20 strictly correlated electrons in a dome-shaped cloud with a Gaussian core

In continuous three-dimensional space, 20 electrons have a density ρ that is the sum of a part ∝ exp(−r²), holding 3, and a part ∝ (1 − r²/100) for r < 10, holding 17. Pairs at distance d repel with w = 1/d. V is the least mean repulsion of any plan, a joint distribution of the 20 positions with density ρ.

Bounds on V are rounded outwards (lower ones down, upper ones up), and percentages come from the printed numbers unless stated otherwise.

A first bound uses only ∫r²ρ = 3·1.5 + 17·(300/7) = 10263/14. As Σ_{i<j} d² = 20Σ|r_i|² − |Σr_i|², the mean d² of the 190 pairs is at most (2/19)·(10263/14) ≈ 77.2, and since w is falling and convex in d², V is at least 190 times w at that d²: V ≥ 21.6.

Upper bounds. The mean number N(r) within r is 1, 2, … at r = 0.874, 1.27, 1.82, 2.92, 3.72, 4.30, 4.78, 5.20, 5.58, 5.93, 6.27, 6.59, 6.91, 7.22, 7.54, 7.86, 8.21, 8.59, 9.04. Cut ρ into 2000 thin shells of equal weight, deal them into 100 equally likely configurations, optimize each one's angles and rotate it at random. Placing electrons at N(r) = t, 1 + t, 2 + t, … for 0 < t < 1 gives V ≤ 27.3819, the zigzag t, 2 − t, 2 + t, 4 − t, 4 + t, … gives 27.3277, and annealing the deal gives 27.3170 (13 s).

Lower bounds. Suppose w ≥ g = u(r) + u(r′) + Σ_{l≤L} K_l(r, r′) P_l(cos θ) at all radii and mutual angles θ, where each kernel K_l is positive semidefinite. Summed over all pairs and self-pairs, its term is a sum of squared multipole moments, which average at least those of ρ (zero for l > 0). So V ≥ 19∫ρu + ½∬ρρK₀ − ½Σ∫ρK_l(r, r). A semidefinite program finds g in 20 radial splines, and interval arithmetic checks it everywhere, lowering it slightly where needed. Gaps to the best plan are relative to its repulsion:
L | unknowns | V ≥ | gap | time | g at r = r′ = 5.9
0 | 210 | 20.5180 | 25% | 4 s | 0.0847
1 | 420 | 25.7957 | 5.6% | 7 s | 0.1195 + 0.0524 cos θ
2 | 630 | 26.7697 | 2.0% | 9 s | 0.1306 + 0.0701 cos θ + 0.0242 P₂
3 | 840 | 27.1791 | 0.50% | 11 s | 0.1385 + 0.0853 cos θ + 0.0420 P₂ + 0.0158 P₃
4 | 1050 | 27.2755 | 0.15% | 12 s | 0.1421 + 0.0923 cos θ + 0.0515 P₂ + 0.0235 P₃ + 0.0069 P₄
6 | 1470 | 27.2924 | 0.090% | 17 s | 0.1437 + 0.0958 cos θ + 0.0563 P₂ + 0.0280 P₃ + 0.0107 P₄ + 0.0024 P₅
8 | 1890 | 27.2930 | 0.088% | 25 s | 0.1437 + 0.0955 cos θ + 0.0561 P₂ + 0.0278 P₃ + 0.0105 P₄ + 0.0024 P₅ + 0.0001 P₈
Terms of g under 0.00005 in size are left out.

So 27.2930 ≤ V ≤ 27.3170. What follows is uncertified. In the best plan, multipole fluctuations account for 7% of the unrounded gap (l = 2), 6% (l = 3), 4% (l = 4) and 5% (l = 5). The rest is any other l, w − g on the plan's pairs, and discretization.

The bound's derivative approximates the Kantorovich potential v = δV/δρ; a trap −v would balance the repulsion. The last three columns are averages over the best plan, for an electron at r and for the count within r:
r | N(r) | ρ | v − v(9.6) | r² × outward force | distance to nearest neighbour | count's variance
0.46 | 0.20 | 0.45 | 3.05 | 0.10 | 1.6 | 0.2
0.7 | 0.60 | 0.34 | 2.92 | 0.29 | 1.6 | 0.2
1.6 | 2.68 | 0.052 | 2.35 | 1.52 | 1.8 | 0.3
3.6 | 4.83 | 0.0088 | 1.46 | 4.45 | 3.3 | 0.2
4.7 | 6.83 | 0.0079 | 1.11 | 6.50 | 4.2 | 0.4
5.6 | 9.06 | 0.0070 | 0.860 | 8.36 | 4.7 | 1.2
6.3 | 11.10 | 0.0061 | 0.681 | 9.84 | 5.1 | 0.4
7 | 13.29 | 0.0052 | 0.514 | 11.26 | 5.5 | 0.3
7.6 | 15.19 | 0.0043 | 0.381 | 12.36 | 5.6 | 1.5
8.3 | 17.26 | 0.0032 | 0.238 | 13.44 | 5.9 | 0.8
9.3 | 19.45 | 0.0014 | 0.0512 | 14.80 | 6.2 | 0.2
9.6 | 19.81 | 0.00080 | 0 | 15.18 | 6.4 | 0.2

How closely the rounded series for g follow w at r = r′ = 5.9 (rounded and not yet lowered, they can slightly exceed it):
θ | w | L = 1 | L = 2 | L = 4 | L = 8
15° | 0.6493 | 0.1701 | 0.2201 | 0.3012 | 0.3173
30° | 0.3274 | 0.1649 | 0.2064 | 0.2620 | 0.2702
45° | 0.2215 | 0.1566 | 0.1862 | 0.2133 | 0.2152
60° | 0.1695 | 0.1457 | 0.1626 | 0.1695 | 0.1694
75° | 0.1392 | 0.1331 | 0.1391 | 0.1383 | 0.1387
90° | 0.1198 | 0.1195 | 0.1185 | 0.1189 | 0.1196
105° | 0.1068 | 0.1059 | 0.1028 | 0.1067 | 0.1068
120° | 0.0979 | 0.0933 | 0.0925 | 0.0978 | 0.0978
150° | 0.0877 | 0.0741 | 0.0850 | 0.0869 | 0.0878
180° | 0.0847 | 0.0671 | 0.0847 | 0.0847 | 0.0847

Each program's dual is a relaxed pair distribution. In any plan 20 + 2⟨Σ_{i<j} P_l(cos θ)⟩ is a mean square, but these distributions need to keep it nonnegative only for l ≤ L:
l | L = 1 | L = 2 | L = 4 | L = 8 | plan
1 | 0.1 | 0.1 | 0.1 | 0.2 | 0.2
2 | −163 | 0.3 | 0.8 | 0.9 | 0.7
3 | 47 | −154 | 4 | 4 | 5
4 | 151 | 143 | 8 | 10 | 8
5 | −12 | 8 | −43 | 2.1 | 2.9
6 | −79 | 117 | 106 | 49 | 45